Ground-state bootstrap of a Fermi–Pasta–Ulam–Tsingou chain with fixed ends

On the whole of ℝ², with ħ = 1, H = ½(p_x² + p_y²) + V and
  V = −0.5[x² + (y − x)² + y²] + 0.5[x⁴ + (y − x)⁴ + y⁴].
Bound the ground energy E₀ on both sides.

Bounds, including derived ones, are rounded outwards (lower ones down, upper ones up). Widths and growth factors come from the printed numbers, and keep two significant digits.

Expanded, V = x⁴ − 2x³y + 3x²y² − 2xy³ + y⁴ − x² + xy − y². The ground state is invariant under (x, y) → (−x, −y) and (x, y) → (y, x). The partial derivatives of V are
  V_x = 4x³ − 6x²y + 6xy² − 2y³ − 2x + y
  V_y = −2x³ + 6x²y − 6xy² + 4y³ + x − 2y
Stationarity, ⟨[H, O]⟩ = 0, gives
  O = xp_x: ⟨p_x²⟩ = 4⟨x⁴⟩ − 6⟨x³y⟩ + 6⟨x²y²⟩ − 2⟨xy³⟩ − 2⟨x²⟩ + ⟨xy⟩
So E₀ = ⟨ε⟩, with ε = 3x⁴ − 6x³y + 9x²y² − 6xy³ + 3y⁴ − 2x² + 2xy − 2y².

Every state has ⟨O†O⟩ ≥ 0, and the ground state also has ⟨O†[H, O]⟩ ≥ 0, as O cannot lower its energy. For O = ∂_x + W, with a polynomial W, these are ⟨P⟩ ≥ 0 and ⟨N⟩ ≥ 0, where
  P = xV_x + W² − W_x, N = ½V_xx − 2WV_x + 0.5|∇W|², and likewise in the other variables.

From below:
  O = ∂_x + 1.1x − 0.3y: P₁ = 4x⁴ − 6x³y + 6x²y² − 2xy³ − 0.79x² + 0.34xy + 0.09y² − 1.1
  O = ∂_y − 0.3x + 1.1y: P₂ = −2x³y + 6x²y² − 6xy³ + 4y⁴ + 0.09x² + 0.34xy − 0.79y² − 1.1
  ε − 0.5P₁ − 0.5P₂ = x⁴ − 2x³y + 3x²y² − 2xy³ + y⁴ − 1.65x² + 1.66xy − 1.65y² + 1.1
This equals 0.4 + vᵀGv, where the positive pivots of G's Gaussian elimination show that it is a sum of squares:
  v = (y², xy, x², 1), G = [1, −1, 0.99, −0.825; −1, 1.02, −1, 0.83; 0.99, −1, 1, −0.825; −0.825, 0.83, −0.825, 0.7], pivots ≈ 1.0, 0.020, 0.015, 0.016
Hence E₀ ≥ 0.4.

From above:
  O = ∂_x + 2.7x − 0.3y: N₃ = −21.6x⁴ + 34.8x³y − 36x²y² + 14.4xy³ − 1.2y⁴ + 16.8x² − 12.6xy + 3.6y² + 2.69
  O = ∂_y − 0.3x + 2.7y: N₄ = −1.2x⁴ + 14.4x³y − 36x²y² + 34.8xy³ − 21.6y⁴ + 3.6x² − 12.6xy + 16.8y² + 2.69
  −ε − 0.163N₃ − 0.163N₄ = 0.7164x⁴ − 2.0196x³y + 2.736x²y² − 2.0196xy³ + 0.7164y⁴ − 1.3252x² + 2.1076xy − 1.3252y² − 0.87694
This equals −1.6 + vᵀGv:
  v = (y², xy, x², 1), G = [0.7164, −1.0098, 0.56, −0.6626; −1.0098, 1.616, −1.0098, 1.0538; 0.56, −1.0098, 0.7164, −0.6626; −0.6626, 1.0538, −0.6626, 0.72306], pivots ≈ 0.72, 0.19, 0.026, 0.034
Hence E₀ ≤ 1.6.

Give weight 1 to x and y and weight 2 to each momentum. Both conditions, for all O up to a total weight, and stationarity, for products of two such O, form a semidefinite program in the moments. Its least and greatest ⟨H⟩ bound E₀, and its duals are checked exactly. The width between the bounds is relative to the zero-point energy, E₀ − min V ≈ 1.11.

constraints | free moments | lower | upper | width | seconds
⟨V⟩ with position moments only | 5 | −0.2501 | none | — | 0.03
weight 2, without ⟨O†[H, O]⟩ ≥ 0 | 5 | 0.420 | none | — | 0.03
weight 2 (8 operators) | 5 | 0.420 | 1.392 | 0.88 | 0.06
weight 3 (16 operators) | 10 | 0.8571 | 0.960 | 0.093 | 0.09
weight 4 (30 operators) | 16 | 0.864495 | 0.8662 | 0.0015 | 0.1
weight 5 (50 operators) | 25 | 0.86452037 | 0.8645250 | 4.2×10⁻⁶ | 0.2
weight 6 (80 operators) | 35 | 0.86452053 | 0.86452057 | 3.6×10⁻⁸ | 0.7

Trial states give E₀ ≤ 1.008 (Hartree product) and E₀ ≤ 0.86452054 (44 oscillator states a variable). The bootstrap's upper bound passes the first at weight 3.

With constraints left out at weight 4, each bound's distance from the opposite end of the best interval, [0.86452053, 0.86452054], grows by the factor in brackets:

restriction | lower | upper
momenta appear in no product | 0.846 (×730) | 1.384 (×310)
no O above weight 2 mixes variables | 0.821 (×1700) | 0.970 (×63)
⟨O†O⟩ only without momenta | 0.577 (×11000) | 0.906 (×25)
⟨O†[H, O]⟩ ≥ 0 only to weight 3, stationarity kept | 0.8571 (×290) | 0.960 (×57)
⟨O†O⟩ only to weight 3 | 0.8593 (×200) | 0.893 (×17)

The same constraints bound other means. The further columns are uncertified.

mean of | certified at weight 4 | a loose optimum at weight 2, without ⟨O†[H, O]⟩ ≥ 0 | Hartree product state
x² | [0.37764, 0.37861] | 0.4819 | 0.30
xy | [0.12925, 0.12997] | 0.13 | 0 within 10⁻⁴
x⁴ | [0.37995, 0.38074] | 0.3867 | 0.23
p_x² | [0.78525, 0.78624] | 0.56 | 0.87

The loose optimum has ⟨x⁴⟩/⟨x²⟩² = 1.67, while the true ratio is in [2.650, 2.670]. O = x + y − 0.06x³ − 0.05x²y − 0.05xy² − 0.06y³ has zero mean, ⟨O[H, O]⟩ ≤ 0.8241 and ⟨O²⟩ ≥ 0.8449, so E₁ − E₀ ≤ 0.976 (diagonalization gives 0.971). The variance of x is at least 0.377, so the dipole sum rule makes its polarizability at least 4 × 0.377² ≥ 0.568.